The Neumann gap of a polyomino of 17 squares

· · · A · ·
· · · B · ·
C D E F G H
· I J K L ·
M N O P Q ·

With ∂ψ/∂n = 0 on the boundary of these 17 unit squares, the continuum −∇² has λ₁ = 0. Bound λ₂. Where does the comparison with a graph lose?

Bounds are rounded outwards (lower ones down, upper ones up). Widths come from the printed bounds.

Let m be the mean of ψ on a square. Over adjacent pairs, Σ(m − m′)² ≤ ∫|∇ψ|², and the variance within the squares is at most ∫|∇ψ|²/π². Adding the variances between and within them gives 1/λ₂ ≤ 1/a + 1/π², where a is the gap of the squares' graph Laplacian.

Dropping DI, EJ, GL, NO, OP and PQ leaves a tree. Join every pair of squares by its path. By Cauchy–Schwarz, 17/a is at most the largest total length of the paths through one link.

link | smaller side | sizes | each side's summed distances to it | total length
FK | ABCDEFGH | 8, 9 | 12, 16 | 8×9 + 9×12 + 8×16 = 308
JK | IJMNO | 5, 12 | 7, 24 | 5×12 + 12×7 + 5×24 = 264
IJ | IMN | 3, 14 | 3, 37 | 3×14 + 14×3 + 3×37 = 195
EF | CDE | 3, 14 | 3, 31 | 3×14 + 14×3 + 3×31 = 177
IN | MN | 2, 15 | 1, 51 | 2×15 + 15×1 + 2×51 = 147
DE | CD | 2, 15 | 1, 45 | 2×15 + 15×1 + 2×45 = 135
BF | AB | 2, 15 | 1, 34 | 2×15 + 15×1 + 2×34 = 113
FG | GH | 2, 15 | 1, 34 | 2×15 + 15×1 + 2×34 = 113
KL | LQ | 2, 15 | 1, 33 | 2×15 + 15×1 + 2×33 = 111
MN | M | 1, 16 | 0, 66 | 16 + 66 = 82
CD | C | 1, 16 | 0, 60 | 16 + 60 = 76
AB | A | 1, 16 | 0, 49 | 16 + 49 = 65
GH | H | 1, 16 | 0, 49 | 16 + 49 = 65
LQ | Q | 1, 16 | 0, 48 | 16 + 48 = 64
JO | O | 1, 16 | 0, 42 | 16 + 42 = 58
KP | P | 1, 16 | 0, 35 | 16 + 35 = 51

So a ≥ 17/308 and λ₂ ≥ 0.0548. The full Laplacian has the diagonal (1, 2, 1, 3, 3, 4, 3, 1, 3, 4, 4, 3, 1, 3, 3, 3, 2). With 0.273 taken off it, the pivots are 0.727, 0.351, 0.727, 1.35, 1.99, 0.379, 0.086, −10.9, 2.10, 3.58, 5.80, 2.70, 0.727, 0.684, 0.281, 0.194, 0.174. Only H's is negative, so a > 0.273 and λ₂ ≥ 0.265. From above, try a bilinear ψ with these corner values:

  ·   ·   ·  23  23   ·   ·
  ·   ·   ·  20  19   ·   ·
−16 −14  −7   7  12  13  15
−16 −13  −8   0   7  12  15
−19 −15 −10  −3   4   6   ·
−19 −17 −11  −4   2   4   ·

Summed from A to Q, ∫|∇ψ|² = (76 + 660 + 40 + 220 + 858 + 436 + 124 + 40 + 174 + 376 + 348 + 204 + 64 + 196 + 300 + 268 + 48)/6 = 2216/3, ∫ψ² = (16294 + 7890 + 7852 + 4078 + 564 + 1738 + 4414 + 6826 + 4848 + 1180 + 318 + 1992 + 11056 + 6418 + 1914 + 136 + 600)/36 = 39059/18 and ∫ψ = −7/4. Without its mean, ψ gives λ₂ ≤ 0.341. On triangles of diameter h, Crouzeix–Raviart elements with Liu's correction, and conforming linear ones, give these lower and upper bounds:

h | edges | lower | upper | width/upper | time
1 | 114 | 0.291 | 0.339 | 14% | 7 ms
1/2 | 432 | 0.304 | 0.323 | 5.9% | 20 ms
1/4 | 1680 | 0.3100 | 0.3170 | 2.2% | 30 ms
1/8 | 6624 | 0.3120 | 0.3148 | 0.89% | 0.3 s (also bounding λ₃ to λ₆)

Test each step on an accurate normalized trial state, of energy 0.3134 (uncertified). Its Σ(m − m′)² is 0.273, which is 87% of that energy. Its means carry 97.5% of the norm, and their Rayleigh quotient on the graph is 0.280, against a ≈ 0.273. The largest jumps in m are 0.20 at BF, 0.19 at EF, 0.17 at DE and 0.15 at AB.